One electron in FH₄¹²⁺, with neighbouring nuclei 0.5 bohr apart

Nuclei of charges 9, 1, 1, 1 and 1 are fixed with the last four 0.5 bohr from the first, along ±x and ±y. In atomic units and in the continuum, an electron has h = −∇²/2 − Σ Zₖ/rₖ. Bound its lowest level E.

Final and intermediate bounds are rounded outwards (lower ones down, upper ones up), with their coefficients rounded in the safe direction and distances between nuclei down. Gaps come from the printed bounds.

1. The united atom. With kinetic shares 9/13, 1/13, 1/13, 1/13, 1/13, h is an average of atoms of charge 13, so E ≥ −13²/2 = −84.5.

2. One function on each nucleus. With K = (κ² − ∇²)/2, each 1/rₖ is K/κ on e^(−κrₖ) and at most K/(2κ) on its K-orthogonal complement (Coulomb Sturmians). In K's inner product their normalized overlap is S = (1 + κd)e^(−κd) at distance d. So h's nth level is at least −κ²/2 if Σ Zₖ + λₙ ≤ 2κ, where λₙ is the nth largest eigenvalue of SₖₗZₗ.
At κ = 11.1, S is at most 0.0255 (d = 0.5), 0.0035 (d = 0.5√2) and 0.0002 (d = 1), and λ₁ is at most the largest row sum with the weights 1, 0.029, 0.029, 0.029, 0.029:
nucleus 1: 9 + 0.116·0.0255 ≤ 9.003
nuclei 2, 3, 4 and 5: 1 + (9·0.0255 + 0.058·0.0035 + 0.029·0.0002)/0.029 ≤ 8.921
As 13 + 9.003 ≤ 2·11.1, E ≥ −11.1²/2 ≥ −61.61.

3. A ball around each nucleus. For any vector field F, −∇² ≥ div F − F². Take F outward, of size Z(1 − x²) with x = r/a, in disjoint balls of radius a, and zero outside. In a ball that leaves the potential −W, with W ≤ Z²(1 − x²)²/2 + 2Zx/a + Σ Zₖ/(dₖ − ax), summed over the other nuclei at distances dₖ. That sum is convex, so it lies below its chord. The resulting quartic is convex for x ≥ 0.6, and below that x² − x⁴/2 ≥ 0.82x². Outside the balls the attraction is harmonic, so it peaks on a surface, where it's below W. Hence E ≥ −max W.
Nucleus 1, a = 0.35: the chord runs from 4/0.5 = 8 to 4/0.15 ≤ 26.67, so
W ≤ 48.5 + 70.10x − 81x² + 81x⁴/2 ≤ max(48.5 + 70.10²/(4·66.42), 78.1) = 78.1.
Nuclei 2, 3, 4 and 5, a = 0.15: the chord runs from 9/0.5 + 2/0.7071 + 1 ≤ 21.83 to 9/0.35 + 2/0.5571 + 1/0.85 ≤ 30.49, so
W ≤ 22.33 + 22.00x − x² + x⁴/2 ≤ max(22.33 + 0.6·22.00 − 0.36·0.82, 43.83) = 43.83.
So E ≥ −78.1.

4. A trial state. Put e^(−s) at nucleus 1, with s = 9r. Its kinetic energy is (1/2)·9², and its potential is 9·v(s), with v = 1/s − (1/s + 1)e^(−2s).
Charge 9 at the centre: v = 1.
Charge 4 at distance 0.5: s = 4.5 and v ≥ 0.22207.
So E ≤ (1/2)·9² − 9·(9 + 4·0.22207) ≤ −48.49.

Result: −61.61 ≤ E ≤ −48.49. Relative to the trial state's total binding, 48.49, the gaps are 74.3% (united atom), 27.1% (Sturmians) and 61.1% (balls). The nuclei repel by 36/0.5 + 4/(0.5√2) + 2 ≥ 79.65, so the total is at least 18.04, above the −81/2 of separated nuclei.

Second case. Nuclei of charges 9, 1, 1, 1 and 1 are fixed with the last four 1.65 bohr from the first, along ±x and ±y.

1. The united atom. As in the last case.

2. A ball around each nucleus.
Nucleus 1, a = 1.155: the chord runs from 4/1.65 ≤ 2.425 to 4/0.495 ≤ 8.081, so
W ≤ 42.925 + 21.25x − 81x² + 81x⁴/2 ≤ max(42.925 + 21.25²/(4·66.42), 23.675) ≤ 44.63.
Nuclei 2, 3, 4 and 5, a = 0.495: the chord runs from 9/1.65 + 2/2.333 + 1/3.3 ≤ 6.615 to 9/1.155 + 2/1.838 + 1/2.805 ≤ 9.237, so
W ≤ 7.115 + 6.663x − x² + x⁴/2 ≤ max(7.115 + 0.6·6.663 − 0.36·0.82, 13.278) ≤ 13.28.
So E ≥ −44.63.

3. A trial state. Put e^(−s) at nucleus 1, with s = 9r. Its kinetic energy is (1/2)·9², and its potential is 9·v(s), with v = 1/s − (1/s + 1)e^(−2s).
Charge 9 at the centre: v = 1.
Charge 4 at distance 1.65: s = 14.85 and v ≥ 0.067340.
So E ≤ (1/2)·9² − 9·(9 + 4·0.067340) ≤ −42.92.

Result: −44.63 ≤ E ≤ −42.92. Relative to the trial state's total binding, 42.92, the gaps are 96.9% (united atom) and 4.0% (balls). The nuclei repel by 36/1.65 + 4/(1.65√2) + 2/3.3 ≥ 24.13, so the total is at least −20.5, above the −81/2 of separated nuclei.

Third case. Nuclei of charges 9, 1, 1, 1 and 1 are fixed with the last four 3 bohr from the first, along ±x and ±y.

1. The united atom. As in the last case.

2. A ball around each nucleus.
Nucleus 1, a = 2.1: the chord runs from 4/3 ≤ 1.334 to 4/0.9 ≤ 4.445, so
W ≤ 41.834 + 11.69x − 81x² + 81x⁴/2 ≤ max(41.834 + 11.69²/(4·66.42), 13.024) ≤ 42.35.
Nuclei 2, 3, 4 and 5, a = 0.9: the chord runs from 9/3 + 2/4.242 + 1/6 ≤ 3.639 to 9/2.1 + 2/3.342 + 1/5.1 ≤ 5.081, so
W ≤ 4.139 + 3.665x − x² + x⁴/2 ≤ max(4.139 + 0.6·3.665 − 0.36·0.82, 7.304) ≤ 7.31.
So E ≥ −42.35.

3. A trial state. Put e^(−s) at nucleus 1, with s = 9r. Its kinetic energy is (1/2)·9², and its potential is 9·v(s), with v = 1/s − (1/s + 1)e^(−2s).
Charge 9 at the centre: v = 1.
Charge 4 at distance 3: s = 27 and v ≥ 0.037037.
So E ≤ (1/2)·9² − 9·(9 + 4·0.037037) ≤ −41.83.

Result: −42.35 ≤ E ≤ −41.83. Relative to the trial state's total binding, 41.83, the gaps are 102% (united atom) and 1.2% (balls). The nuclei repel by 36/3 + 4/(3√2) + 2/6 ≥ 13.27, so the total is at least −29.08, above the −81/2 of separated nuclei.